Freezing one spin at a time: a lower bound for an acyclic C₁₄H₁₆ dication in the Hubbard model

The neutral parent is C₁₄H₁₆, with the SMILES [CH2]C=CC(C=C)=CC=CC(=C)C([CH2])=C. Its 14 carbons, numbered in that order, have one π orbital each, and the 13 bonds are 1–2–3–4–5–6, 7–8–9–10–11, 12–13, 4–7, 10–12 and 12–14. The Hamiltonian is H = −t Σ hᵢⱼ + U Σ nᵢ↑nᵢ↓, where hᵢⱼ = Σσ (c†ᵢσ cⱼσ + h.c.) hops along a bond. Here t = 1 and U = 3, so energies are in units of t.

We bound E₀, the lowest energy of this finite lattice model with 12 π electrons, from below using only 14×14 matrices.

Bounds are rounded outwards (lower ones down, upper ones up), unless marked “about”. Gaps and percentages come from the printed numbers.

The Hückel levels are ±2.128, ±1.984, ±1.414, ±1.238, ±0.872, ±0.490 and 0 (twice), so 12 free electrons close a shell below a gap of 0.490. Minimizing the one-body part and the interaction separately gives about −16.25. From above, the best determinant found, which breaks spin symmetry with |n↑ − n↓| up to 0.79, gives −9.076 and a matrix-product state of bond dimension 200 gives E₀ ≤ −10.535, a correlation energy of 1.459.

Every multiplet has a state with six electrons of each spin. Write H = H↑ + H↓, where H↑ has the up spins' one-body terms and half of the interaction. The down electrons don't move in H↑ (a Falicov–Kimball model), so its minimum is found by freezing them on six atoms, raising those by 1.5, and filling the lowest six levels. H↓ has the same minimum. There are 3,003 patterns, in 2,211 symmetry classes, and all were bounded in interval arithmetic in 0.2 s. These are the lowest eight and the highest two. A bond is cut if just one of its ends holds a frozen electron.

frozen on | equivalent patterns | bonds cut | moving electrons there | energy ≥
{1, 3, 7, 9, 13, 14} | 1 | 9 | 0.98 | −5.9244
{1, 3, 7, 11, 13, 14} | 1 | 8 | 0.97 | −5.9234
{1, 3, 9, 11, 13, 14} | 1 | 8 | 1.00 | −5.9110
{1, 7, 9, 11, 13, 14} | 1 | 8 | 1.01 | −5.8872
{1, 3, 6, 8, 13, 14} | 1 | 8 | 0.91 | −5.8848
{1, 3, 5, 11, 13, 14} | 1 | 8 | 0.96 | −5.8826
{1, 3, 7, 9, 11, 13} | 2 | 9 | 0.96 | −5.8716
{1, 3, 6, 11, 13, 14} | 1 | 7 | 0.95 | −5.8696
{2, 4, 5, 8, 10, 12} | 1 | 11 | 1.55 | −4.7902
{4, 7, 8, 9, 10, 12} | 1 | 5 | 1.16 | −4.7794

With {1, 3, 7, 9, 13, 14} frozen, the filled levels are −1.799, −1.689, −0.900, −0.851, −0.477 and −0.208, and the next is 0.781. Before rounding, the filled levels add up to the table's first energy, so E₀ ≥ 2×(−5.9244) = −11.8488. That closes 77% of the distance from −16.25 to the upper bound and leaves 90% of the correlation energy.

Nothing yet makes the frozen and the moving electrons share one density, as the two spins do at Sᶻ = 0 in any multiplet. Adding Σ wᵢ(nᵢ↑ − nᵢ↓) to H↑ and subtracting it from H↓ leaves H unchanged, and keeps the halves mirror images. A moving electron now pays wᵢ and a frozen one −wᵢ. The table gives mean densities per spin and atom for the pattern above, each rounded on its own, and tuned values of w, with w₁ = 0.

equivalent atoms | frozen | moving | trial state | w
1 | 1 | 0.15 | 0.45 | 0
2 | 0 | 0.74 | 0.47 | 0.11
3 | 1 | 0.20 | 0.42 | 0.03
4 | 0 | 0.70 | 0.45 | 0.11
5 | 0 | 0.48 | 0.49 | 0.1
6 | 0 | 0.63 | 0.48 | 0.03
7 | 1 | 0.20 | 0.41 | 0.05
8 | 0 | 0.73 | 0.45 | 0.09
9 | 1 | 0.19 | 0.43 | 0.04
10 | 0 | 0.51 | 0.46 | 0.12
11 | 0 | 0.55 | 0.44 | −0.02
12 | 0 | 0.69 | 0.39 | 0.13
13, 14 | 1 | 0.12 | 0.32 | −0.05

lowest patterns now | bonds cut | filled levels' sum ≥ | Σw over the pattern | energy ≥
{3, 5, 7, 10, 13, 14} | 11 | −5.3449 | 0.2 | −5.5449
{1, 5, 7, 10, 13, 14} | 10 | −5.3741 | 0.17 | −5.5441
{1, 3, 8, 10, 13, 14} | 10 | −5.4024 | 0.14 | −5.5424
{2, 4, 6, 7, 9, 13} | 9 | −5.2502 | 0.29 | −5.5402
{2, 7, 9, 10, 13, 14} | 9 | −5.3202 | 0.22 | −5.5402
{1, 3, 4, 6, 8, 13} | 8 | −5.3290 | 0.21 | −5.5390

So E₀ ≥ 2×(−5.5449) = −11.0898, and the gap shrinks by 58%, to 38% of the correlation energy. For other U and electron numbers N the same steps give:

U | N | a lowest pattern at w = 0 | bonds cut | E₀ ≥ | with tuned w | E₀ ≤ (determinant)
−4 | 12 | {2, 4, 6, 8, 10, 12} | 12 | −32.484 | −32.172 | −29.760
0.5 | 12 | {1, 3, 7, 9, 13, 14} | 9 | −15.268 | −15.018 | −14.921
2 | 12 | {1, 3, 7, 9, 13, 14} | 9 | −12.961 | −12.274 | −11.013
4 | 12 | {1, 3, 7, 11, 13, 14} | 8 | −10.997 | −10.220 | −7.679
8 | 12 | {1, 2, 6, 8, 13, 14} | 6 | −9.166 | −8.356 | −5.265
16 | 12 | {1, 2, 6, 8, 13, 14} | 6 | −8.124 | −7.351 | −4.324
3 | 10 | {1, 6, 11, 13, 14} | 5 | −12.887 | −11.855 | −10.035
3 | 14 | {1, 3, 5, 7, 9, 11, 12} | 13 | −9.945 | −9.945 | −7.614